Density-matrix bounds for ClNF⁺ as the N–F bond stretches, (6e, 5o)

The model geometry is Cs, with these bond lengths in Å: N–F 1.26; N–Cl 1.60. Angle: Cl–N–F 112°. From there N–F is set to r = 1.1, 1.26, 1.5, 1.8, 2.1 and 2.5 Å, the pieces moving rigidly. At each point H is the Coulomb Hamiltonian of 6 electrons in the 5 natural orbitals of a ¹A′ CASSCF/cc-pVDZ solution, with 13 inner orbitals (12 a′, 1 a″) kept full. This finite model is defined by its integrals in double precision, and its lower bounds say nothing about the continuum.

Orbitals at 1.26 Å (Cs labels; main atomic weights):
1 (a″): π(N–Cl); Cl 3p 80%, N 2p 19%
2 (a′): σ(N–F); F 2p 62%, N 2p 35%
3 (a″): π(N–F); F 2p 84%, N 2p 14%
4 (a″): π*(N–F, N–Cl); N 2p 61%, Cl 3p 16%, non-valence 10%
5 (a′): σ*(N–F); N 2p 44%, F 2p 29%

E(r) is H's lowest singlet eigenvalue, in millihartree (mEh) from −612.837 hartree. The correlation energy will mean its depth below the restricted Hartree–Fock solution of H that is reached from Φ, the closed-shell determinant of these orbitals with most weight in that state. How do the lower bounds hold up along this path, and do MP2 or coupled cluster fall below them?

Energy bounds are rounded outwards (lower ones down, upper ones up), and MP2, CCSD and CCSD(T) energies towards E. The bounds' gaps, and the percentages that follow, come from the printed numbers.

⟨H⟩ is linear in the one- and two-electron density matrices (the moments), so its minimum under conditions that every state obeys is a lower bound, here certified in interval arithmetic. The minimizing moments are called the optimum. With annihilators a, occupations n = a†a and their total N, ⟨B†B⟩ ≥ 0 for any linear combination B of monomials aa (D), a†a† (Q) or a†a (G). For aaa (T1) or a†aa (T2), the three-electron terms cancel in ⟨B†B + BB†⟩ ≥ 0. The moments are spin-invariant, and obey the sum rules ⟨X(N − 6)⟩ = ⟨XS_z⟩ = 0 for X = 1 or a†a.

Full CI gives the trial state Ψ (¹A′), which is numerically exact, so the gaps below are the lower bounds' own slack.
r | natural occupations | weight of Φ | correlation energy | E ≤
1.1 Å | 2.00 1.98 1.97 0.04 0.02 | 0.97 | 71.9 | −52.086
1.26 Å | 1.99 1.96 1.96 0.05 0.04 | 0.96 | 87.4 | −90.141
1.5 Å | 1.96 1.92 1.90 0.12 0.10 | 0.89 | 112 | −68.332
1.8 Å | 1.97 1.86 1.72 0.28 0.17 | 0.79 | 159 | −33.921
2.1 Å | 1.99 1.83 1.46 0.54 0.17 | 0.67 | 218 | −18.452
2.5 Å | 2.00 1.83 1.20 0.80 0.17 | 0.54 | 290 | −12.999

Lower bounds, with each gap as a share of the correlation energy:
r | DQ | DQG | DQG+T1 | DQG+T1+T2
1.1 Å | −221.2 (235%) | −53.472 (1.9%) | −52.897 (1.1%) | −52.194 (0.15%)
1.26 Å | −318 (261%) | −92.67 (2.9%) | −91.836 (1.9%) | −90.526 (0.44%)
1.5 Å | −371 (270%) | −73.14 (4.3%) | −71.56 (2.9%) | −69.071 (0.66%)
1.8 Å | −453 (264%) | −40.36 (4.0%) | −37.34 (2.2%) | −34.337 (0.26%)
2.1 Å | −539 (239%) | −24.51 (2.8%) | −20.70 (1.0%) | −18.707 (0.12%)
2.5 Å | −624 (211%) | −19.52 (2.2%) | −13.974 (0.34%) | −13.086 (0.030%)
mean seconds | 0.02 | 0.05 | 0.08 | 0.2

Next is the DQG optimum, uncertified. An eigenvalue is the least value of a condition's mean square over B with coefficients of norm 1 (– if above −10⁻⁵). At 2.5 Å another singlet is so close that the optimum may resemble a mixture of states.
r | DQG gap | largest difference from Ψ's occupations | T1 eigenvalue | T2 eigenvalue | gap closed by T1
1.1 Å | 1.386 | 0.0019 | −0.0012 | −0.0017 | 41%
1.26 Å | 2.529 | 0.0036 | −0.0017 | −0.0025 | 33%
1.5 Å | 4.808 | 0.011 | −0.0065 | −0.010 | 33%
1.8 Å | 6.439 | 0.026 | −0.015 | −0.025 | 47%
2.1 Å | 6.058 | 0.059 | −0.021 | −0.037 | 63%
2.5 Å | 6.521 | 0.26 | −0.032 | −0.049 | 85%

At 1.26 Å, Ψ has the leading weights |22200⟩ 0.956, |21111⟩ 0.017, |22020⟩ 0.011 (digits are occupations of that point's natural orbitals, in order). The DQG optimum violates T2, for example on orbitals 2 [σ(N–F)], 3 [π(N–F)], 4 [π*(N–F, N–Cl)] and 5 [σ*(N–F)]. Take B₁ = a†₄↓a₅↑a₃↑ and B₂ = a†₃↓a₃↑a₂↑ (braces are anticommutators).
rounded mean of | Ψ | DQG
{B₁†, B₁} = n₃↑(1−n₄↓)n₅↑ + (1−n₃↑)n₄↓(1−n₅↑) = n₄↓ − n₃↑n₄↓ + n₃↑n₅↑ − n₄↓n₅↑ | 0.0211 | 0.0226
{B₂†, B₂} = n₂↑n₃↑(1−n₃↓) + (1−n₂↑)(1−n₃↑)n₃↓ | 0.0063 | 0.0060
{B₁†, B₂} = −[n₃↑ + (1−n₃↑)]a†₃↓a†₅↑a₄↓a₂↑ = −a†₃↓a†₅↑a₄↓a₂↑ | −0.0115 | −0.0126
In the last column the cross term's size exceeds the Cauchy–Schwarz limit √(0.0226×0.0060) = 0.0116. For B = B₁ + 2B₂, ⟨B†B + BB†⟩ = 0.0226 + 4×0.0060 − 4×0.0126 = −0.0038, against 0.0003 in Ψ. Alone, this 2×2 block gives E ≥ −92.48, closing 7.5% of the gap.

That optimum also violates T1, for example on orbitals 2 [σ(N–F)], 3 [π(N–F)] and 5 [σ*(N–F)]. Take B₁ = a₅↑a₃↓a₃↑ and B₂ = a₅↑a₂↓a₂↑.
rounded mean of | Ψ | DQG
{B₁†, B₁} = n₃↑n₃↓n₅↑ + (1−n₃↑)(1−n₃↓)(1−n₅↑) = 1 − n₃↑ − n₃↓ − n₅↑ + n₃↑n₃↓ + n₃↑n₅↑ + n₃↓n₅↑ | 0.0212 | 0.0230
{B₂†, B₂} = n₂↑n₂↓n₅↑ + (1−n₂↑)(1−n₂↓)(1−n₅↑) | 0.0004 | 0.0000
{B₁†, B₂} = [n₅↑ + (1−n₅↑)]a†₃↑a†₃↓a₂↓a₂↑ = a†₃↑a†₃↓a₂↓a₂↑ | 0.0029 | 0.0036
In the last column B₂ has a mean square of about zero, which by Cauchy–Schwarz leaves no room for such a cross term. For B = B₁ − 4B₂, ⟨B†B + BB†⟩ = 0.0230 + 16×0.0000 − 8×0.0036 = −0.0058, against 0.0044 in Ψ. Alone, this 2×2 block gives E ≥ −92.65, closing 0.8% of the gap.

At 2.5 Å, where the DQG gap is largest in mEh, Ψ has the leading weights |22200⟩ 0.545, |22020⟩ 0.359, |20202⟩ 0.046. The DQG optimum violates T1, for example on orbitals 2 [π(N–Cl)] and 5 [π*(N–Cl)]. For B = a₅↓a₅↑a₂↑, {B†, B} = n₂↑n₅↑n₅↓ + (1−n₂↑)(1−n₅↑)(1−n₅↓) = 1 − n₂↑ − n₅↑ − n₅↓ + n₂↑n₅↑ + n₂↑n₅↓ + n₅↑n₅↓ has the rounded mean 0.000 in Ψ, but −0.009 in that optimum. Alone, this inequality gives E ≥ −19.00, closing 8.0% of the gap.

That optimum also violates T2, for example on orbitals 2 [π(N–Cl)], 3 [σ(N–F)], 4 [σ*(N–F)] and 5 [π*(N–Cl)]. Take B₁ = a†₂↓a₅↓a₃↑ and B₂ = a†₂↓a₄↓a₂↑.
rounded mean of | Ψ | DQG
{B₁†, B₁} = (1−n₂↓)n₃↑n₅↓ + n₂↓(1−n₃↑)(1−n₅↓) = n₂↓ − n₂↓n₃↑ − n₂↓n₅↓ + n₃↑n₅↓ | 0.407 | 0.349
{B₂†, B₂} = n₂↑(1−n₂↓)n₄↓ + (1−n₂↑)n₂↓(1−n₄↓) | 0.015 | 0.001
{B₁†, B₂} = [(1−n₂↓) + n₂↓]a†₃↑a†₅↓a₄↓a₂↑ = a†₃↑a†₅↓a₄↓a₂↑ | −0.065 | −0.073
In the last column the cross term's size exceeds the Cauchy–Schwarz limit √(0.349×0.001) = 0.019. For B = B₁ + 4B₂, ⟨B†B + BB†⟩ = 0.349 + 16×0.001 − 8×0.073 = −0.219, against 0.127 in Ψ. Alone, this 2×2 block gives E ≥ −19.07, closing 6.9% of the gap.

MP2, CCSD (iterated from the CISD amplitudes) and CCSD(T) are floating-point values for the same H, on the restricted Hartree–Fock solution that Φ relaxes to. A value below a lower bound is marked with the first rung that shows it. Unmarked values lie above E.
r | HOMO–LUMO gap (hartree) | MP2 | CCSD | CCSD(T)
1.1 Å | 0.79 | −42.0 | −51.10 | −51.86
1.26 Å | 0.68 | −76.2 | −87.7 | −89.73
1.5 Å | 0.53 | −31.5 | −64.0 | −66.64
1.8 Å | 0.51 | 30.1 | −31.2 | −32.21
2.1 Å | 0.40 | 68.4 | −18.88 < DQG+T1+T2 | −19.89 < DQG+T1+T2
2.5 Å | 0.28 | 79.3 | −15.3 < DQG+T1 | −17.6 < DQG+T1
CCSD is below this H's exact energy at 2.1 Å and 2.5 Å, at 2.5 Å by at least −13.086 − (−15.3) = 2.214 mEh (0.76% of the correlation energy). CCSD(T) is below this H's exact energy at 2.1 Å and 2.5 Å, at 2.5 Å by at least −13.086 − (−17.6) = 4.514 mEh (1.6% of the correlation energy).

One point's lower bound and another's upper bound enclose E(2.5 Å) − E(1.26 Å), which the trial energies put at 77.142.
conditions | at least | at most | width over that
DQG | −19.52 − (−90.141) = 70.621 | −12.999 − (−92.67) = 79.671 | 12%
DQG+T1 | −13.974 − (−90.141) = 76.167 | −12.999 − (−91.836) = 78.837 | 3.5%
DQG+T1+T2 | −13.086 − (−90.141) = 77.055 | −12.999 − (−90.526) = 77.527 | 0.61%
DQG proves that 1.26 Å is the lowest of these points in this orbital space, whereas DQ cannot rule out 1.1 Å, 1.5 Å, 1.8 Å, 2.1 Å or 2.5 Å.